A strict-correlation bound on the ground state of two electrons hopping on 8 sites of a diamond lattice

A finite lattice model has two spin-polarized electrons, at most one per site. With coordinates in units of 1/√3, the sites are A (3,0,0), B (2,1,1), C (0,3,1), D (4,3,1), E (3,2,2), F (1,4,2), G (4,1,3), H (2,3,3). The softened Coulomb pair energy 200/√(r² + 1) is rounded to w = 141, 104, 93, 79, 74, 67 at squared distances r² = 1, 8/3, 11/3, 16/3, 19/3, 8. An attraction −w to C (−200 on the site itself) gives the rounded site energies v = A −74, B −104, C −200, D −79, E −93, F −141, G −67, H −104. With n_i counting the particles on site i, the Hamiltonian is Ĥ = T + Σ v_i n_i + W, where W is the total repulsion and T hops with amplitude −t = −8 along the bonds AB, BE, CF, DE, EG, EH, FH. E₀ is its lowest eigenvalue.

Bounds are rounded outwards (lower ones down, upper ones up). Gaps come from the printed numbers.

The pair energies are
    B   C   D   E   F   G   H
A 141  74  93 104  67  93  74
B     104 104 141  93 104 104
C          79  93 141  67 104
D             141  93 104 104
E                 104 141 141
F                      74 141
G                         104

Upper bounds. Without hopping, a best configuration (list of occupied sites) is AC, with repulsion 74 and site energy −274, so E₀ ≤ −200. A trial vector from diagonalizing 28 states gives E₀ ≤ −217.997, with ⟨n⟩ = A 0.04, B 0.17, C 0.99, D 0.09, E 0.43, F 0.04, G 0.10, H 0.15 (rounding makes them total 2.01). Gaps are relative to the 17.997 that hopping gains.

Lower bounds. For any potential u, Ĥ = (T + Σ (v_i + u_i) n_i) + (W − Σ u_i n_i). The first part describes free fermions, and is at least the sum of its lowest filled levels, which are rounded down here. The second is classical, and is at least its minimum over the 28 configurations.
1. Take u = 0. The filled levels sum to −201.078 − 141.669 = −342.747. The classical minimum is 67, at AF (tied with CG). So E₀ ≥ −275.747 (gap 321%).
2. Take u = −v, which leaves bare hopping. The filled levels sum to −17.254 − 10.511 = −27.765. The classical minimum is 74 − 274 = −200, at AC (tied with BC, CD, CE, CF, CG and CH). So E₀ ≥ −227.765 (gap 54%).
3. Take the mean field of the trial occupations, Σ_{j≠i} w_ij ⟨n_j⟩, rounded and shifted: u = (77, 112, 0, 94, 76, 144, 80, 114). The filled levels sum to −200.316 − 24.448 = −224.764. The classical minimum is 93 − 256 = −163, at BF. So E₀ ≥ −387.764 (gap 943%).
4. Maximize over u, which is Kohn–Sham theory with the strictly correlated functional, and round: u = (7, 37, 85, 12, 26, 74, 0, 37). The filled levels sum to −116.334 − 84.025 = −200.359. The classical minimum is 74 − 92 = −18, at AC (tied with BC, BF, CD, CE, CF, CG and CH). So E₀ ≥ −218.359 (gap 2.0%).

Before u is rounded, mixtures of the free ground states and of the classical minima share one density, A 0.04, B 0.16, C 0.97, D 0.10, E 0.44, F 0.05, G 0.10, H 0.15 (uncertified; rounding makes them total 2.01). The determinant of the filled levels is itself a trial state, with energy at most −217.7. The gap of 0.362 has two sources: the trial vector lies 0.131 above step 4's sum of levels and 0.231 above its classical minimum. Eight of the vector's likeliest configurations are
configuration | repulsion W | Σu | W − Σu above its minimum | probability
CE | 93 | 111 | 0 | 0.427
BC | 104 | 122 | 0 | 0.163
CH | 104 | 122 | 0 | 0.144
CG | 67 | 85 | 0 | 0.094
CD | 79 | 97 | 0 | 0.093
AC | 74 | 92 | 0 | 0.037
CF | 141 | 159 | 0 | 0.029
EF | 104 | 100 | 22 | 0.0056

Changing the hopping, with u optimized anew and each gap relative to that hopping's gain:
t | E₀ ≥, with u = 0 | E₀ ≥, best u | E₀ ≤ | gap
3 | −274.3 | −206.588 | −206.536 | 0.80%
8 | −275.8 | −218.359 | −217.997 | 2.0%
30 | −307.0 | −279.80 | −275.77 | 5.3%
80 | −461.4 | −437.28 | −431.52 | 2.5%
300 | −1214.0 | −1187.88 | −1181.40 | 0.66%